An angle-dependent inverse-square term in three dimensions

(a) In polar coordinates in three dimensions, let K = −∇² − 4/r + V(θ)/r² with V = (1/2) cos θ − 9 cos²θ (ħ²/2m = 1). Decide whether K is bounded below on states with L_z = 2, and if so enclose its lowest energy E₀ there.
(b) As in (a), with V = cos θ − 9 cos²θ.
(c) As in (a), with V = 9 cos θ − 9 cos²θ.

Bounds are rounded outwards (lower ones down, upper ones up). Gaps and percentages come from the rounded numbers as printed.

(a) Let Λ be the lowest level with L_z = 2 of the angular operator H = L² + V. The radial problem has Λ/r², so by Hardy's inequality K is bounded below in this sector if Λ > −1/4, and not if Λ < −1/4. Writing ψ = f(θ) sin²θ e^(2iϕ) turns H into −Δ + V on f, where Δf = f″ + 5f′ cot θ, with weight sin⁵θ, and V gains the constant 6. With c = cos θ ∈ [−1, 1] and the constant 6 included, V = −9c² + c/2 + 6.

For real W(θ), integrating ‖f′ + Wf‖² by parts gives H = A†A + U, with A = d/dθ + W and U = V + div W − W², where div W = W′ + 5W cot θ. As A†A ≥ 0, Λ ≥ inf U, and a number lies under U if the difference can be written with no negative term. With W = (bc + a) sin θ, U = b²c⁴ + 2abc³ + (a² − b² + 7b − 9)c² + (−2ab + 6a + 1/2)c − a² − b + 6, and inf U is largest near a = −0.134 and b = 1.45. For W = (23c/16 − 1/8) sin θ,
  div W = 161c²/16 − 3c/4 − 23/16 and W² = −529c⁴/256 + 23c³/64 + 525c²/256 − 23c/64 + 1/64
  U = 529c⁴/256 − 23c³/64 − 253c²/256 + 7c/64 + 291/64
  U − 22/5 = (529/256)(c² − 2c/23 − 1/4)² + (15/512)(c + 1/3)² + 889/61440 ≥ 0
so Λ ≥ 22/5 = 4.4.

Take f = 1 − c/5 + 4c²/5, so that f′ = (1/5 − 8c/5) sin θ. Averaging over the normalized measure, ⟨cⁿ⁺²⟩/⟨cⁿ⟩ = (n + 1)/(n + 7) and odd moments vanish, so ⟨c²⟩ = 1/7, ⟨c⁴⟩ = 1/21 and ⟨c⁶⟩ = 5/231. Then
  norm = ⟨16c⁴/25 − 8c³/25 + 41c²/25 − 2c/5 + 1⟩ = 16/525 + 41/175 + 1 = 664/525
  kinetic = ⟨−64c⁴/25 + 16c³/25 + 63c²/25 − 16c/25 + 1/25⟩ = −64/525 + 9/25 + 1/25 = 146/525
  potential = ⟨−144c⁶/25 + 16c⁵/5 − 277c⁴/25 + 5c³/2 + 16c²/25 − 19c/10 + 6⟩ = −48/385 − 277/525 + 16/175 + 6 = 31411/5775
and Λ ≤ (146/525 + 31411/5775)/(664/525) = 33017/7304 < 4.5204.

So K is bounded below in this sector. Its Friedrichs extension has E₀ = −16/(1 + 2√(Λ + 1/4))², which increases with Λ: E₀ ≥ −16/(1 + 2√(93/20))² > −0.5669 and E₀ ≤ −16/(1 + 2√(34843/7304))² < −0.5552.

So −0.5669 ≤ E₀ ≤ −0.5552, a gap of 2.1% of the binding energy. Numerically (uncertified) E₀ ≈ −0.55567. On the same scale the lower bound misses it by 2.0%, and the upper by 0.085%.

(b) With c = cos θ ∈ [−1, 1] and the constant 6 included, V = −9c² + c + 6.

With W = (bc + a) sin θ, U = b²c⁴ + 2abc³ + (a² − b² + 7b − 9)c² + (−2ab + 6a + 1)c − a² − b + 6, and inf U is largest near a = −0.261 and b = 1.44. For W = (7c/5 − 1/4) sin θ,
  div W = 49c²/5 − 3c/2 − 7/5 and W² = −49c⁴/25 + 7c³/10 + 759c²/400 − 7c/10 + 1/16
  U = 49c⁴/25 − 7c³/10 − 439c²/400 + c/5 + 363/80
  U − 87/20 = (49/25)(c² − 5c/28 − 3/10)² + (2/125)(c − 5/16)² + 763/80000 ≥ 0
so Λ ≥ 87/20 = 4.35.

Take f = 1 − c/3 + c², so that f′ = (1/3 − 2c) sin θ. Averaging over the normalized measure, ⟨cⁿ⁺²⟩/⟨cⁿ⟩ = (n + 1)/(n + 7) and odd moments vanish, so ⟨c²⟩ = 1/7, ⟨c⁴⟩ = 1/21 and ⟨c⁶⟩ = 5/231. Then
  norm = ⟨c⁴ − 2c³/3 + 19c²/9 − 2c/3 + 1⟩ = 1/21 + 19/63 + 1 = 85/63
  kinetic = ⟨−4c⁴ + 4c³/3 + 35c²/9 − 4c/3 + 1/9⟩ = −4/21 + 5/9 + 1/9 = 10/21
  potential = ⟨−9c⁶ + 7c⁵ − 41c⁴/3 + 37c³/9 + 3c² − 3c + 6⟩ = −15/77 − 41/63 + 3/7 + 6 = 3869/693
and Λ ≤ (10/21 + 3869/693)/(85/63) = 247/55 < 4.4910.

So K is bounded below in this sector. Its Friedrichs extension has E₀ = −16/(1 + 2√(Λ + 1/4))², which increases with Λ: E₀ ≥ −16/(1 + 2√(23/5))² > −0.5719 and E₀ ≤ −16/(1 + 2√(1043/220))² < −0.5580.

So −0.5719 ≤ E₀ ≤ −0.5580, a gap of 2.5% of the binding energy. Numerically (uncertified) E₀ ≈ −0.55879. On the same scale the lower bound misses it by 2.3%, and the upper by 0.14%.

(c) With c = cos θ ∈ [−1, 1] and the constant 6 included, V = −9c² + 9c + 6.

With W = (bc + a) sin θ, U = b²c⁴ + 2abc³ + (a² − b² + 7b − 9)c² + (−2ab + 6a + 9)c − a² − b + 6, and inf U is largest near a = −1.62 and b = 0.883. For W = (19c/20 − 33/20) sin θ,
  div W = 133c²/20 − 99c/10 − 19/20 and W² = −361c⁴/400 + 627c³/200 − 91c²/50 − 627c/200 + 1089/400
  U = 361c⁴/400 − 627c³/200 − 53c²/100 + 447c/200 + 931/400
  U − 3/2 = (c + 1/2)²[(1 − c)(627/200 − 361c/400) + 469/3520] + (3/220)(c − 7/8)² ≥ 0
so Λ ≥ 3/2 = 1.5.

Take f = 1 − 2c + 2c², so that f′ = (2 − 4c) sin θ. Averaging over the normalized measure, ⟨cⁿ⁺²⟩/⟨cⁿ⟩ = (n + 1)/(n + 7) and odd moments vanish, so ⟨c²⟩ = 1/7, ⟨c⁴⟩ = 1/21 and ⟨c⁶⟩ = 5/231. Then
  norm = ⟨4c⁴ − 8c³ + 8c² − 4c + 1⟩ = 4/21 + 8/7 + 1 = 7/3
  kinetic = ⟨−16c⁴ + 16c³ + 12c² − 16c + 4⟩ = −16/21 + 12/7 + 4 = 104/21
  potential = ⟨−36c⁶ + 108c⁵ − 120c⁴ + 60c³ + 3c² − 15c + 6⟩ = −60/77 − 40/7 + 3/7 + 6 = −5/77
and Λ ≤ (104/21 − 5/77)/(7/3) = 1129/539 < 2.095.

So K is bounded below in this sector. Its Friedrichs extension has E₀ = −16/(1 + 2√(Λ + 1/4))², which increases with Λ: E₀ ≥ −16/(1 + 2√(7/4))² = −16/(1 + √7)² > −1.204 and E₀ ≤ −16/(1 + 2√(5055/2156))² < −0.969.

So −1.204 ≤ E₀ ≤ −0.969, a gap of 23% of the binding energy. Numerically (uncertified) E₀ ≈ −1.0375. On the same scale the lower bound misses it by 16%, and the upper by 6.6%.